Barta bounds for the 2pσ level of MgH¹²⁺ at R = 0.3

An electron in ℝ³ has H = −½Δ − 12/r_A − 1/r_B in atomic units, with A and B fixed 0.3 apart. With ξ = (r_A+r_B)/0.3 and η = (r_B−r_A)/0.3, 2pσ is f(ξ)g(η), where f has no node and g has one node. We enclose its energy E without any integral.

Bounds are rounded outwards (lower ones down, upper ones up). Gaps come from the printed bounds.

For E = −(200/9)p², 2r_Ar_B(H−E) acts on fg as the sum of
X = −(ξ²−1)∂² − 2ξ∂ + p²(ξ²−1) − 3.9ξ and Y = −(1−η²)∂² + 2η∂ + p²(1−η²) − 3.3η.
X's lowest eigenvalue α and Y's second β grow with p and cancel at 2pσ, so α + β ≥ 0 at some p proves E ≥ −(200/9)p². Barta's inequality, applied between the nodes, keeps them within the ranges of Xf/f and Yg/g for trial functions with the right numbers of nodes. These ratios have poles unless Xf and Yg vanish at the nodes.

From below, take p = 0.993, t = (ξ−1)/(ξ+1) in [0,1), and f = (ξ+1)^(0.964) e^(−0.993ξ)h(t). Then Xf/f has the term (1.986×1.964 − 3.9)ξ ≥ 0.000504, and the rest is −2.8785 − 0.9293t − [t(1−t)²h″ + (1 − 4.044t − 0.928t²)h′]/h. Put h = exp(∫v dt) with v = 0.208. That makes the rest
−3.0865 − 0.1314t + 0.2796t² − 0.0433t³,
whose turning and end values are −3.0865 at t = 0, −3.1026 at 0.25 and −2.9816 at 1. Adding the ξ term's 0.000504, α ≥ −3.103.
Put g = (η−0.572)exp(∫v dη) with v = ℓ + (η−0.572)(0.056 − 0.02η), where ℓ ≈ 0.8502 has the least degree that makes Yg vanish at 0.572. Then Yg/g = 0.9860 − 3.3η − 0.9860η² − (1−η²)(0.7368 + 0.0703η − 0.0282η² − 0.0027η³ + 0.0004η⁴) + 2η(0.8181 + 0.0674η − 0.02η²) − (−2.8606 − 1.7403η − 0.112η² + 0.04η³), the last bracket coming from differentiating the factor (η−0.572). That is
3.1099 + 0.0062η + 0.0258η² − 0.0070η³ − 0.0286η⁴ − 0.0027η⁵ + 0.0004η⁶,
whose turning and end values are 3.1109 at η = −1, 3.1143 at −0.76, 3.1095 at −0.12, 3.1175 at 0.63 and 3.1040 at 1. So β ≥ 3.104, α + β ≥ 0.001, and E ≥ −(200/9)(0.993)² ≥ −21.92. Here and below, coefficients are shown rounded, but each step and value uses the exact ones.

From above, take p = 0.983, and f = (ξ+1)^(0.983) e^(−0.983ξ)h(t). Then Xf/f has the term (1.966×1.983 − 3.9)ξ ≤ −0.001422, and the rest is −2.9156 − 0.9663t − [t(1−t)²h″ + (1 − 3.966t − 0.966t²)h′]/h. Put h = exp(∫v dt) with v = 0.196. That makes the rest
−3.1116 − 0.2274t + 0.2662t² − 0.0384t³,
whose turning and end values are −3.1116 at t = 0, −3.1636 at 0.48 and −3.1112 at 1. Adding the ξ term's −0.001422, α ≤ −3.112.
Put g = (η−0.572)exp(∫v dη) with v = ℓ + (η−0.572)(0.053 − 0.016η), where ℓ ≈ 0.8502 has the least degree that makes Yg vanish at 0.572. Then Yg/g = 0.9663 − 3.3η − 0.9663η² − (1−η²)(0.7343 + 0.0699η − 0.0224η² − 0.0020η³ + 0.0003η⁴) + 2η(0.8198 + 0.0622η − 0.016η²) − (−2.8666 − 1.7323η − 0.106η² + 0.032η³)
= 3.0986 + 0.0021η + 0.0207η² + 0.0079η³ − 0.0226η⁴ − 0.0020η⁵ + 0.0003η⁶,
whose turning and end values are 3.0889 at η = −1, 3.1004 at −0.54, 3.0985 at −0.05, 3.1077 at 0.80 and 3.1049 at 1. So β ≤ 3.108, α + β ≤ −0.004, and E ≤ −(200/9)(0.983)² ≤ −21.47.

At p = 0.993, α's floor −3.103 becomes −3.81 without the coefficient 0.208. At p = 0.993, β's floor 3.104 becomes 2.35 with the node 0.572 at 0.522, 2.75 with the node 0.572 at 0.622, 2.93 without the coefficient 0.056 and 3.04 without the coefficient −0.02. Without (ξ+1)^(0.964), Xf/f would fall like −1.914ξ and give no bound.

Tuning p, the nodes and the polynomials in the two exponents, of the listed degrees in t and η, gives these bounds on E. It starts from a fit to the finite-difference results below. The slack is how far the floors lie under α and β at the true p.
degrees | lower | upper | gap/(−E) | slack under α, β | time
0, 1 | −28.2 | −19.3 | 41% | 0.7, 0.2 | 30 ms
0, 2 | −26.2 | −19.8 | 29% | 0.7, 0.03 | 50 ms
1, 3 | −21.87 | −21.55 | 1.5% | 0.006, 0.003 | 70 ms
1, 4 | −21.85 | −21.57 | 1.3% | 0.006, 0.0002 | 90 ms
2, 5 | −21.8078 | −21.7999 | 0.036% | 0.0008, 3×10⁻⁶ | 60 ms
3, 7 | −21.80229 | −21.80193 | 0.0017% | 1×10⁻⁵, <10⁻⁶ | 70 ms
4, 9 | −21.802217 | −21.802203 | 6.4×10⁻⁵% | 1×10⁻⁶, <10⁻⁶ | 0.1 s

Finite differences, uncertified, give E ≈ −21.8022 and α = −β ≈ −3.109, with g vanishing at η ≈ 0.572.